Weighted clusters for the spin-1/2 ring-exchange model on the stacked Union Jack lattice, J = (1, 1, 1, 1), K = 0.2

Spins 1/2 sit on the infinite stacked Union Jack lattice (identical layers directly above each other). Its 3D cell has two sites (A, B), and A(1,0,0) is A shifted by (1,0,0) cells. Each cell's eight bonds form four symmetry classes:
class 1, J₁ = 1: A–A(1,0,0), A–A(0,1,0) (in a layer, making sheets)
class 2, J₂ = 1: A–B, A–B(1,0,0), A–B(0,−1,0), A–B(1,−1,0) (in a layer, making sheets)
class 3, J₃ = 1: A–A(0,0,1) (between layers, making chains)
class 4, J₄ = 1: B–B(0,0,1) (between layers, making chains)
H = Σ J Sᵢ·Sⱼ + K Σ R counts each bond once, with K = 0.2 and ħ = 1. Each cell has a term R on the rings A–A(0,0,1)–A(0,1,1)–A(0,1,0) and A–A(0,0,1)–A(1,0,1)–A(1,0,0). It is the cyclic permutation of the four spins plus its inverse. Bound the ground-state energy per site, e.

Bounds are rounded outwards (lower ones down, upper ones up). Unless stated otherwise, gaps and percentages come from the printed numbers.

Let c₁, c₂, c₃, c₄ be the means of ⟨S·S⟩ over each class and r that of ⟨R⟩ over the rings. Then e = c₁ + 2c₂ + 0.5 c₃ + 0.5 c₄ + 0.2 r. One bond has S·S = −3/4, 1/4 at total spin 0, 1, with levels −0.75, 0.25. R lies between −2 and 2. Term by term, e ≥ −4 × 0.75 − 0.4 = −3.4000.

Any state bounds e from above. These repeat a unit along the given cell vectors, perhaps with commuting or disjoint gates on top, so that interval arithmetic can evaluate them on the infinite lattice.
optimized unit | repeated by | e ≤
eight unentangled spins | (1,1,0) (1,−1,0) (0,0,2) | −0.625 + 10⁻⁶
one 16-site cluster | (1,1,0) (1,−1,2) (1,−1,−2) | −0.7051
one 16-site cluster joined by three 4-site and two 2-site gates | (2,0,0) (0,2,0) (0,0,2) | −0.7391

For Anderson's cluster bound, spread one cell's total couplings, 2 for c₁, 4 for c₂, 1 for c₃, 1 for c₄ and 0.4 for r, over the matching terms in a cluster, to make an operator W. Averaged over its symmetry copies, ⟨W⟩ = 2e in the ground state, so e ≥ λ/2 for its lowest eigenvalue λ. The weights can be tuned, and other terms added with weights that cancel over equivalent places, since neither changes that average. These are five of 32 clusters tried with tuned weights, each the best trade-off of bound and simplicity in its size range, except III, picked as a weaker contrast:
I, a square with four of its 20 neighbours: A, B, B(0,0,1), A(0,0,1), A(−1,0,0), A(0,1,0), A(−1,0,1), A(0,1,1)
II, a class-4 bond with eight of its ten neighbours: B, B(0,0,1), A(−1,1,0), A(−1,0,0), A(0,1,0), A, A(−1,1,1), A(−1,0,1), A(0,1,1), B(0,0,−1)
III, a class-1 bond with six of its 16 neighbours and four further sites: A, A(1,0,0), B(1,0,0), B(1,−1,0), A(0,0,1), A(0,0,−1), A(1,0,1), A(1,0,−1), B(1,0,1), B(1,0,−1), B(1,−1,1), B(1,−1,−1)
IV, a triangle with ten of its 17 neighbours: A, B, A(0,1,0), A(−1,0,0), A(−1,1,0), B(0,1,0), B(0,−1,0), B(0,0,1), B(0,0,−1), A(0,0,1), A(0,0,−1), A(0,1,1), A(0,1,−1)
V, a class-4 bond with its ten neighbours and four further sites: B, B(0,0,1), A(−1,1,0), A(−1,0,0), A(0,1,0), A, A(−1,1,1), A(−1,0,1), A(0,1,1), A(0,0,1), B(0,0,−1), A(−1,1,−1), A(−1,0,−1), A(0,1,−1), A(0,0,−1), B(0,0,2)

The table has certified lower bounds on e, with the number of free weights in brackets. The gap is from a row's best bound to the best trial state's energy, relative to 0.7891, that state's depth below the infinite-temperature energy 0.05.
cluster | sites | bonds by class | equal weights | tuned weights | added pair terms | added four-site terms | gap | seconds
I | 8 | 4+6+3+1 | −1.2573 | −1.2049 (2) | −1.1980 (3) | −1.1614 (13) | 54% | 0.2
II | 10 | 6+7+3+2 | −1.1550 | −1.0885 (8) | −1.0779 (21) | not run | 43% | 0.3
III | 12 | 3+12+4+4 | −1.1274 | −1.1123 (2) | −1.1114 (4) | −1.0912 (28) | 45% | 1
IV | 13 | 6+12+4+2 | −1.1798 | −1.0629 (7) | −1.0520 (12) | not run | 40% | 1
V | 16 | 12+12+8+3 | −1.0263 | −0.9883 (8) | −0.9814 (19) | not run | 31% | 24
On V, tuned weights close 13% of the gap from −1.0263 and added pair terms 2.4%. The 10 sites of II beat the 12 of III by 0.0133.

Number the sites of V from 1 to 16. Each row's terms share its weight evenly.
for | terms | equal weight | mean in a ground state of that W | tuned weight
c₁ | 3–4, 3–5, 4–6, 5–6 | 2/3 | 0.162 | 1.5
c₁ | 7–8, 7–9, 8–10, 9–10 | 2/3 | −0.224 | 0.3
c₁ | 12–13, 12–14, 13–15, 14–15 | 2/3 | −0.185 | 0.2
c₂ | 1–3, 1–4, 1–5, 1–6 | 4/3 | −0.314 | 3
c₂ | 2–7, 2–8, 2–9, 2–10 | 4/3 | −0.185 | 0.7
c₂ | 11–12, 11–13, 11–14, 11–15 | 4/3 | −0.239 | 0.3
c₃ | 3–7, 4–8, 5–9, 6–10 | 0.5 | −0.242 | 0.5
c₃ | 3–12, 4–13, 5–14, 6–15 | 0.5 | −0.255 | 0.5
c₄ | 1–2 | 1/3 | −0.233 | 0.5
c₄ | 1–11 | 1/3 | −0.258 | 0.4
c₄ | 2–16 | 1/3 | −0.445 | 0.1
r | 3–7–9–5, 4–8–7–3, 4–8–10–6, 6–10–9–5 | 0.2 | −0.843 | 0.2
r | 12–3–5–14, 13–4–3–12, 13–4–6–15, 15–6–5–14 | 0.2 | −0.874 | 0.2
Equal weights let c₁ be −0.224 on 7–8 but 0.162 on the equivalent 3–4. Tuning gives these two terms the weights 0.075 and 0.38, and both means become −0.184 in a mixture of the tuned W's lowest states. For total Sᶻ = 0, 1, 2, 3, 4, W's lowest levels are −1.9771, −1.9771, −1.9770, −1.9378, −1.6893, and no other sector goes below the least of them. With these rounded weights, interval Cholesky factorization proves W ≥ −1.9772, so e ≥ −0.9886. The table's −0.9883 comes from a separate certificate, with the weights tuned to seven decimals.

That optimum still tells apart operators that the lattice makes equivalent. Added terms equalize the sets (a), (b) and (c) in turn, each the best of up to four tried, using eight of the eleven further free weights.
set | added terms | mean just before its turn | weight
(a) | S·S on 3–6, 4–5 | 0.182 | −0.384
(a) | S·S on 7–10, 8–9 | 0.214 | 0.235
(a) | S·S on 12–15, 13–14 | 0.213 | 0.149
(b) | S·S on 2–12, 2–13, 2–14, 2–15 | −0.086 | 0.175
(b) | S·S on 3–16, 4–16, 5–16, 6–16 | −0.088 | 0.05
(b) | S·S on 7–11, 8–11, 9–11, 10–11 | −0.108 | −0.225
(c) | S·S on 1–7, 1–8, 1–9, 1–10 | 0.105 | −0.12
(c) | S·S on 1–12, 1–13, 1–14, 1–15 | 0.100 | −0.182
(c) | S·S on 2–3, 2–4, 2–5, 2–6 | 0.108 | 0.208
(c) | S·S on 3–11, 4–11, 5–11, 6–11 | 0.100 | −0.124
(c) | S·S on 7–16, 8–16, 9–16, 10–16 | 0.113 | 0.218
The 13 earlier weights are now 1.352, 0.431, 0.217, 2.567, 1.307, 0.126, 0.508, 0.492, 0.513, 0.265, 0.222, 0.207, 0.193. With this rounding, W ≥ −1.9633, so e ≥ −0.9817, a gain of 0.0069. With unrounded weights, the three steps bring 66%, 16% and 18% of the gain. The table's −0.9814 comes from a separate certificate, with all 19 free weights tuned to seven decimals.

The best lower bound is the table's entry for V with added pair terms, whose certificate isn't printed. So −0.9814 ≤ e ≤ −0.7391, which is 0.1141 to 0.3564 below the unentangled state's −0.625. Diagonalizing 18 sites with periods (1,0,2) (1,−1,−2) (0,2,−1) gives an uncertified −0.7765.
uncertified mean | optimum of cluster V | best trial state | difference × coefficient in e
c₁ | −0.1855 | −0.1456 | 0.0399
c₂ | −0.2156 | −0.1454 | 0.1404
c₃ | −0.1148 | −0.2636 | −0.0744
c₄ | −0.2794 | −0.3385 | −0.0296
r | −0.8377 | −0.0088 | 0.1658
The last column adds up to 0.2421, which differs from cluster V's gap of 0.2423 owing to rounding.

Retuning cluster IV, without added terms, at other values of K gives these bounds, beside some of its uncertified means:
K | e ≥ | r
−0.4 | −1.2955 | 1.46
−0.2 | −1.0577 | 0.87
0 | −0.9439 | 0.23
0.4 | −1.3747 | −1.69
0.6 | −1.7228 | −1.78
1 | −2.4527 | −1.85
Used as a trial state at another K, the original ground state has energy e + (r)(K − 0.2), which can't be below that row's bound. Since e ≤ −0.7391, K = −0.2 gives r ≤ (−1.0577 + 0.7391)/(−0.4) ≤ 0.797.